A two-electron InP quantum dot in a magnetic field

Two electrons move in a continuous plane with ħω₀ = 0.5 meV of parabolic confinement and a perpendicular field of 0.2 T. InP is modelled by one band with m* = 0.08, dielectric constant 12.5 and |g*| = 1.3, taking 1 hartree = 27211.4 meV and μ_B = 0.057884 meV/T as exact. Is the ground state a singlet or a triplet?

Bounds on ε, on energies and on the fields at which levels change order are rounded outwards (lower ones down, upper ones up). Percentages come from the printed bounds.

In meV, ½ħω_c = 0.057884 × 0.2/0.08 = 0.144710, ħω = √(0.5² + 0.144710²) = 0.520520, and the effective hartree is 27211.4 × 0.08/12.5² = 13.9322. So the relative motion is p² + r²/4 + λ/r with λ = √(13.9322/0.520520) = 5.17358. If λ/r raises its lowest level of angular momentum m by ε, the energy is 0.520520(2 + m + ε) − 0.144710m, less 1.3 × 0.057884 × 0.2 = 0.015050 for the triplets of odd m. Only m ≥ 0 can win.

In the free state, Bazley gives ε ≥ min(λ/⟨r⟩, 2), and first order ε ≤ λ⟨r⟩/(2m + 1). The tangent 1/r ≥ 3/2a − r²/2a³ leaves an oscillator.
m | ⟨r⟩ | Bazley | a | tangent | first order
0 | √(π/2) | 2.000 | 2.3 | 3.3741 + 1(√0.1496 − 1), so 2.760 | 6.485
1 | (3/2)√(π/2) | 2.000 | 2.6 | 2.9848 + 2(√0.4113 − 1), so 2.267 | 3.243
2 | (15/8)√(π/2) | 2.000 | 2.8 | 2.7716 + 3(√0.5286 − 1), so 1.952 | 2.432

Now let f be that state times n powers of r. Rayleigh–Ritz gives upper bounds, and the inner projection λ/r ≥ λ|g⟩⟨g|r|g⟩⁻¹⟨g|, on the functions g = (free Hamiltonian − energy)f, gives lower ones.
m | at λ = 0 | simple bounds | n = 8
0 | 1.041 | [2.477, 4.417] | [2.81740, 2.81741]
1 | 1.402 | [2.581, 3.090] | [2.77647, 2.77648]
2 | 1.793 | [2.833, 3.059] | [2.93104, 2.93105]
The tangent at a = 3.1 puts m = 3 above 3.056 even with the Zeeman term, and rises by about 0.28 for each further m. So the ground state is the m = 1 triplet, with the m = 0 singlet 0.04092 to 0.04094 meV higher. Of the listed m, the simple bounds would leave m = 0, 1 and 2 open.

The first five m have these energies at other fields, where a higher m may lie lower.
B (T) | ħω | λ | m = 0 | m = 1 | m = 2 | m = 3 | m = 4
0 | √(0.25 + 0²) = 0.5000 | 5.279 | [2.730, 2.731] | [2.843, 2.844] | [3.113, 3.114] | [3.465, 3.466] | [3.862, 3.863]
0.05 | √(0.25 + 0.03618²) = 0.5013 | 5.272 | [2.736, 2.737] | [2.809, 2.810] | [3.048, 3.049] | [3.361, 3.362] | [3.726, 3.727]
0.1 | √(0.25 + 0.07236²) = 0.5052 | 5.251 | [2.752, 2.753] | [2.786, 2.787] | [2.996, 2.997] | [3.272, 3.273] | [3.609, 3.610]
0.3 | √(0.25 + 0.2171²) = 0.5451 | 5.056 | [2.920, 2.921] | [2.807, 2.808] | [2.913, 2.914] | [3.062, 3.063] | [3.304, 3.305]
0.4 | √(0.25 + 0.2894²) = 0.5777 | 4.911 | [3.056, 3.057] | [2.873, 2.874] | [2.936, 2.937] | [3.033, 3.034] | [3.238, 3.239]
0.6 | √(0.25 + 0.4341²) = 0.6622 | 4.587 | [3.401, 3.402] | [3.086, 3.087] | [3.077, 3.078] | [3.084, 3.085] | [3.235, 3.236]

These selected pairs of levels provably change order:
m | n | between (T) | width/upper end | time
0 and 1 | 2 | not resolved | – | –
0 and 1 | 3 | 0.136 and 0.149 | 8.7% | 0.32 s
0 and 1 | 4 | 0.14505 and 0.14511 | 0.041% | 0.22 s
0 and 1 | 6 | 0.14507 and 0.14508 | 0.0069% | 0.19 s
1 and 3 | 8 | 0.59729 and 0.59730 | 0.0017% | 0.23 s
1 and 2 | 8 | 0.57505 and 0.57506 | 0.0017% | 0.24 s